Delsarte–Yudin and Cohn–Woo three-point bounds for 20 particles on the sphere S⁴ with the Riesz repulsion 1/r⁵

N = 20 classical particles lie on the unit sphere in ℝ⁵, and r is the chord between two. The energy E sums 1/r⁵ over all 190 pairs, and E₀ is its minimum.

Bounds are rounded outwards (lower ones down, upper ones up). The percentages that pairs and triples leave or close come from the printed bounds.

With t = x·y = 1 − r²/2, a pair has f(t) = 1/(2 − 2t)^(5/2). The zonal polynomials of S⁴ are P₁ = t, P₂ = (5t² − 1)/4, P₃ = (7t³ − 3t)/4, P₄ = (21t⁴ − 14t² + 1)/8, … By the addition theorem, each structure factor S_k = 1 + (1/10) Σ_pairs P_k(t) is a sum of squares. For h = Σ c_k P_k,
E = 200 c₀ − 10 h(1) + Σ_pairs (f − h) + 10 Σ_(k≥1) c_k S_k,
so E₀ ≥ 200 c₀ − 10 h(1) if h ≤ f and c₁, c₂, … ≥ 0.

Where should h touch f? The uniform moments are ⟨t^j⟩ = 0, 1/5, 0, 3/35, … If S₁ to S_m vanished, a particle's 19 partners would have Σ t^j = 20⟨t^j⟩ − 1 = −1, 3, −1, 5/7, … up to j = m. Rule m, the Gauss or Radau quadrature for these sums, puts w partners at each root t of a polynomial. As f's derivatives are nonnegative, its Hermite interpolant there is an h ≤ f. Each has c_k ≥ 0, and proves E₀ ≥ 10 Σ w f. The last column is the rule's own 1 + Σ w P_(m+1)(t), which no real configuration can make negative. All entries are calculated from the unrounded t and w.
m | polynomial | t (w) | f(t) | lower bound | S_(m+1)
1 | 19t + 1 | −1/19 (19) | 0.1555 | 29.5 | −3.7
2 | (t + 1)(9t − 1) | −1 (2.8), 1/9 (16.2) | 0.03125, 0.2373 | 39.31 | −3.1
3 | 7t² + 2t − 1 | −0.547 (7.38), 0.261 (11.62) | 0.05940, 0.3768 | 48.172 | 0
The rule for m = 4 is the same. Rule 3 has S₅ = 2.7, S₆ = 1.7, S₇ = −0.24, S₈ = 0.83, S₉ = 1.3. Imposing S_k ≥ 0 up to k = 16 gives 48.435.

For an explicit h of degree 3, round the nodes to −0.55, −0.55, 0.25, 0.25 (doubled where h is tangent). Calculated unrounded and shown to 5 decimals, f's divided differences are
order 0: 0.0591, 0.0591, 0.36289, 0.36289
order 1: 0.09532, 0.37973, 1.20962
order 2: 0.35551, 1.03736
order 3: 0.85232
h = 0.0591 + 0.09532(t + 0.55) + 0.35551(t + 0.55)² + 0.85232(t + 0.55)²(t − 0.25)
= 0.15461 + 0.50982t + 1.07998t² + 0.85232t³
= 0.37061 + 0.8751 P₁ + 0.86398 P₂ + 0.48704 P₃.
Here f − h = (t + 0.55)²(t − 0.25)² f⁽⁴⁾(ξ)/24 ≥ 0, h(1) = 2.5967 and E₀ ≥ 48.15.

Could real particles follow rule 3? Call its shells A, B. The polynomials ℓ_a = Σ ℓ_ak P_k that are 1 on shell a and 0 on the others are 0.3232 − 1.2374 P₁, 0.6768 + 1.2374 P₁. Sums of their products would be uniform averages, so a pair in shell c, at t, would carry 20 Σ ℓ_ak ℓ_bk P_k(t)/n_k − ℓ_a(1)δ_bc − ℓ_b(1)δ_ac triangles with the other sides a and b, where n_k = 1, 5 counts harmonics. The table uses the unrounded t and ℓ.
ab on c | Gram determinant | count
AA on A | −0.225 | 0.568
AB on A | 0.49 | 5.811
BB on A | 0.49 | 5.811
AA on B | 0.49 | 3.689
AB on B | 0.49 | 3.689
BB on B | 0.831 | 6.932
The count is positive, although a negative determinant forbids the triangle, for AA on A. About one particle, each of its B partners would see others at azimuthal cosines −0.66 (×3.689), 0.207 (×6.932), so (from the unrounded values) their structure factors on S³ would start 0, 0, 0, 0.83, 2.88, 0.66, −0.18, first negative at k = 7.

For three distinct particles x, y, z let u = x·y, v = x·z, p = y·z − uv and q = (1 − u²)(1 − v²). The zonal polynomials of the azimuths about x become Q₀ = 1, Q₁ = p, Q₂ = (4p² − q)/3, Q₃ = 2p³ − pq, Q₄ = (16p⁴ − 12p²q + q²)/5, Q₅ = (16p⁵ − 16p³q + 3pq²)/3, … Averaged over triples, M_k[i, j] = 18⟨u^i v^j Q_k⟩ + ⟨u^(i+j) (1 − u²)^k⟩ is positive semidefinite, by the same addition theorem, and the Gram determinant requires q ≥ p². A semidefinite program adds this up to total degree D, and interval arithmetic verifies its bound.
D | moments | nearest shells t (w) with w > 0.06, uncertified | lower bound | seconds
6 | 22 | −0.61 (3.9), −0.44 (3.7), 0.27 (11.4) | no gain | 0.2
8 | 40 | −0.61 (3.9), −0.44 (3.7), 0.27 (11.4) | no gain | 0.3
10 | 66 | −0.72 (1), −0.51 (6.4), −0.16 (0.5), 0.27 (11.2) | 48.616 | 1.0
12 | 101 | −0.66 (1.7), −0.51 (5.2), −0.28 (0.8), 0.04 (0.3), 0.27 (11) | 48.664 | 2.0
14 | 146 | …, −0.63 (2.6), −0.49 (4.3), −0.18 (0.8), 0.26 (4.8), 0.29 (6.3) | 48.689 | 9.4
16 | 203 | …, −0.51 (4.7), −0.24 (0.9), −0.03 (0.2), 0.27 (9.6), 0.3 (1.4) | 48.703 | 30

The best of 1000 numerical descents has, numerically, 2 kinds of site (10 + 10). Its pairs lie at t = −2/3 (×15), −0.564 (×20), −0.467 (×40), 0.162 (×5), 1/6 (×30), 0.274 (×20), 0.311 (×60), where f = 0.04930, 0.05775, 0.06786, 0.2746, 0.2789, 0.3937, 0.4488 (at the unrounded t). Its verified energy gives 48.703 ≤ E₀ ≤ 49.150. Pairs alone leave 1.5% of the upper bound. Triples close 0% of that at D = 6, 0% at D = 8, 25.3% at D = 10, 32.0% at D = 12, 35.5% at D = 14 and 37.5% at D = 16, leaving 0.91%.

At D = 10 the gain over pairs (uncertified) falls to 9% without q ≥ p², 78% without M₀, 19% without M₁ and 9% without M₂. It stays above 95% without any one of M₃, M₄ and M₅. At D = 16, S₁ to S₇ are 0, 0, 0.012, 0.13, 2.5, 1.6, 0.087 in the relaxed optimum (where 0 means under 10⁻⁴) and 0, 0.0029, 0.048, 0.11, 2.5, 1.6, 0.050 in the trial. On the trial, the certificate's slack comes from penalized triangles (54%), M₂ (31%) and smaller terms (15%). No pair's slack can exceed the gap, so interval bounds on it show that a ground state has every r ≥ 0.61.